Bounds on the magnetization curve of the spin-1 Heisenberg antiferromagnet on the hexaboride net, J = (1, 1)

Spins 1 sit on the infinite hexaboride net (octahedra joined into a cubic array). Its 3D cell has six sites (A1 to A6), and A3(1,0,0) is A3 shifted by (1,0,0) cells. Each cell's 15 bonds form two symmetry classes:
class 1, J₁ = 1: A1–A2, A1–A4, A1–A5, A1–A6, A2–A3, A2–A4, A2–A6, A3–A4, A3–A5, A3–A6, A4–A5, A5–A6 (making octahedra)
class 2, J₂ = 1: A1–A3(1,0,0), A2–A5(0,−1,0), A4–A6(0,0,1) (making dimers)
H = Σ J Sᵢ·Sⱼ − h Σ Sᶻᵢ counts each bond once, with ħ = 1. Bound the ground-state energy per site e at every h ≥ 0, and the field h* at which all spins become polarized.

Decimal bounds and ranges are rounded outwards (lower ends down, upper ends up). Gaps come from the rounded bounds.

Let c₁, c₂ be the mean of ⟨S·S⟩ over each class, and m that of ⟨Sᶻ⟩. Then e = 2c₁ + (1/2)c₂ − hm. A piece with total spin T has Tᶻ ≤ T, so any rising line under its levels, plotted against T, is an operator inequality in Tᶻ. Averaged over the piece's symmetry copies, it holds for these means in any state. S₁, S₂, … are a piece's spins as listed, and a sum of spins shares its letter with its quantum number.

The bond A1–A2 has levels −2, −1, 1 at T = 0, 1, 2, so c₁ ≥ max[−2, 2m − 2, 4m − 3].
The bond A1–A3(1,0,0) likewise gives c₂ ≥ max[−2, 2m − 2, 4m − 3].
(a) On the triangle {A1, A2, A6}, T = S₁+S₂+S₃ gives S₁·S₂ + S₁·S₃ + S₂·S₃ = (1/2)T(T+1) − 3. Its lowest level for each T is −3, −2, 0, 3 at T = 0, 1, 2, 3, and Tᶻ averages to 3m. So
  3c₁ ≥ max[−3, 3m − 3, 6m − 4, 9m − 6].
(b) On the 5-site piece {A1, A3(1,0,0), A4, A2, A5}, K = S₄+S₅, L = S₃+K, M = S₂+L and T = S₁+M give 2S₁·M + S₃·K = T(T+1) − M(M+1) + (1/2)L(L+1) − (1/2)K(K+1) − 3. Its lowest level for each T is −7, −9, −9, −8, 0, 10 at T = 0, 1, 2, 3, 4, 5, and Tᶻ averages to 5m. So
  8c₁ + 2c₂ ≥ max[−9, 5m − 11, 40m − 32, 50m − 40].

Minimizing e under these, with c₁ ≤ 1, c₂ ≤ 1 and |m| ≤ 1, gives a broken line:
h | optimal c₁, c₂ | optimal m | e ≥
0 to 3 | −3/4, −3/2 | 1/4 | −9/4 − (1/4)h
3 to 5 | −2/3, −4/3 | 1/3 | −2 − (1/3)h
5 to 6 | −1/3, −1 | 1/2 | −7/6 − (1/2)h
6 to 8 | 0, −1/3 | 2/3 | −1/6 − (2/3)h
above 8 | 1, 1 | 1 | 5/2 − h
As e is concave in h, and its slope is at least −1, only the corners need proof, each by a positive combination of the inequalities:
  h = 0: e = (1/2)(4c₁ + c₂) ≥ −9/4
  h = 3: e = (1/2)(c₂ − 2m) + 2(c₁ − m) ≥ −1 − 2 = −3
  h = 5: e = (1/2)(c₂ − 2m) + 2(c₁ − 2m) ≥ −1 − 8/3 = −11/3
  h = 6: e = (1/2)(c₂ − 4m) + 2(c₁ − 2m) ≥ −3/2 − 8/3 = −25/6
  h = 8: e = (1/2)(c₂ − 4m) + 2(c₁ − 3m) ≥ −3/2 − 4 = −11/2

Trial states give upper bounds. In the cone state the spins have azimuth 0° at A1, 120° at A2, 0° at A3, 240° at A4, 120° at A5, 240° at A6, advancing by 180°, 180° and 180° per cell along the axes, and one polar angle θ. So e ≤ −(3/2) sin²θ + (5/2) cos²θ − h cos θ, which is least at cos θ = (1/8)h, up to 1.
State 1 has all spins up: c₁ = 1, c₂ = 1 and m = 1, so e ≤ 5/2 − h.

The pieces are added one at a time below. Gaps are relative to 1.500, the size of the trial energy at h = 0. The last column is what the inequalities allow once e is at most the trial energy, before that is rounded.
h | e ≥ from bonds | with (a) | with (b) | e ≤ | gap | m over its saturated value
0 | −5.000 | −3.000 | −2.250 | −1.500 (cone) | 50% | ≤ 0.44
2 | −5.000 | −3.000 | −2.750 | −1.750 (cone) | 67% | ≤ 0.61
4 | −5.000 | −3.334 | −3.334 | −2.500 (cone) | 56% | 0.06 to 0.75
6 | −5.500 | −4.167 | −4.167 | −3.750 (cone) | 28% | 0.25 to 0.88

Above h = 8 the lower bound equals the polarized state's energy, so h* ≤ 8. The cone is lower than that state up to h = 8. So h* = 8 exactly.